Bose–Bose mixture on the honeycomb lattice at filling 1/4 + 1/4

Each site of the infinite honeycomb lattice holds any number of bosons a and b, with n = n_a + n_b. A site has 3 neighbours.
H = −Σ_⟨ij⟩ K_ij + Σ u_i, with K_ij = a_i†a_j + ¼b_i†b_j + h.c. and u = 6n_a(n_a − 1) + 12n_b(n_b − 1) + 3n_a n_b.
Bound e, the lowest energy per site at mean density ⟨n_a⟩ = 1/4 and ⟨n_b⟩ = 1/4.

Bounds and percentage ranges are rounded outwards (lower ends down, upper ends up), and the tail's coefficients down. Gaps and other percentages come from the printed numbers.

Anderson's bound writes H as a sum of overlapping cluster Hamiltonians h, each at least its lowest level. A chemical potential handles the density: replacing u by v = u + 1.79n_a − 0.46n_b shifts e by 0.3325. Each h conserves N = Σ n, so small N can be diagonalized (levels at or near the minimum are rounded down, to certified floors). For the tail of large N, h is bounded by a sum of one-site floors, since K_ij ≤ κ_i + κ_j with κ = n_a + ¼n_b, and minimizing over the composition gives u ≥ 4.65n² − 6n_a − 12n_b. Of the coefficients of n_a and n_b, the lower is used for n.
A bond has h = −K₁₂ + (1/3)(v₁ + v₂). On |a, b⟩, |ab, 0⟩ (symmetrized) it is [133/300, −5/4; −5/4, 433/300]. For N = 0…5 the lowest levels, with their (N_a, N_b), are 0, −0.4034 (1, 0), −0.403 (1, 1), 0.258 (1, 2), 2.027 (2, 2), 6.16 (3, 2). For whole n the floor is 1.55n² − 4.4034n ≥ 5n − 14.2602 on each end, so h ≥ 5N − 28.5204, which is at least 1.4796 from N = 6 on. So e ≥ −0.3325 + 3/2 × (−0.4034) ≥ −0.938.

For the star of bonds around a site, let h be 0.58u + 0.99n_a + 0.03n_b at the centre, plus the mean of 0.42u + 0.71n_a + 0.08n_b − 1.5K over its 3 neighbours. For N = 0…5 the lowest levels, with their (N_a, N_b), are 0, −0.331 (1, 0), −0.3601 (1, 1), −0.287 (1, 2), −0.109 (1, 3), 0.26 (2, 3), and none is below 0.878 from there to N = 11. For whole n the floor is 2.697n² − 7.305n ≥ 3n − 9.822 on the centre and 0.651n² − 1.7784n ≥ 3n − 8.6976 on each of 3 tips, so h ≥ 3N − 35.9148, which is at least 0.0852 from N = 12 on. The stars add up to H with u replaced by u + 1.7n_a + 0.11n_b, so e ≥ −0.4525 − 0.3601 ≥ −0.813.

Trial states bound e from above. The best Gutzwiller product of one-site states that was found has probabilities P(0), P(1), … ≈ 0.528, 0.444, 0.028, <0.001, … with |⟨a⟩| = 0.46 and |⟨b⟩| = 0.43. From its unrounded amplitudes, on-site energy 0.119 and hopping −0.7579 give e ≤ −0.638. Products of clusters of 2 sites, holding 1/3 of the bonds, give −0.651. Those of 3 sites, holding 4/9 of the bonds, give −0.656.

In the table, a cluster's bonds first have equal weights within a class, each with its share of its ends. Then each u, n_a, n_b and bond gets its own weight. The chemical potential is optimized for every entry. Sectors up to the listed N are certified one by one, on symmetric states, which hold the lowest level by Perron–Frobenius. Gaps from the reweighted bounds to −0.656 are relative to T = 0.767, the size of the hopping energy in the cluster product.
clusters | sites | N ≤ | states in the largest sector | e ≥ (equal) | e ≥ (reweighted) | gap | seconds
bonds | 2 | 18 | 50 | −0.938 | −0.938 | 37% | 0.6
pairs of adjacent bonds | 3 | 10 | 225 | −0.826 | −0.826 | 22% | 0.9
stars | 4 | 12 | 1307 | −0.814 | −0.813 | 20% | 3

For the stars, leaving the weights of n or of u unoptimized gives −0.813 or −0.814. With all weights free, also making equivalent sites agree on every P(n) up to n = 4 adds nothing visible. At the reweighted optimum (−0.813) the 4-site cluster has N = 2, and P(n) ≈ 0.527, 0.446, 0.027, <0.001, … on a site of degree 3, against 0.527, 0.447, 0.026, <0.001, … in the cluster product. Thus −0.813 ≤ e ≤ −0.656, and the Gutzwiller bound is too high by 2.3% to 23% of T.

With the hopping scaled by s, using reweighted stars:
s | e ≥ | Gutzwiller e ≤
1/4 | −0.177 | −0.129
1/2 | −0.378 | −0.282
3/4 | −0.592 | −0.454
5/4 | −1.038 | −0.832
3/2 | −1.265 | −1.031
2 | −1.724 | −1.443
As e is concave in s, the true hopping energy at s = 1 is at least (−1.724 + 0.656)/1 = −1.068 and at most (−0.656 + 0.177)/0.75 < −0.638.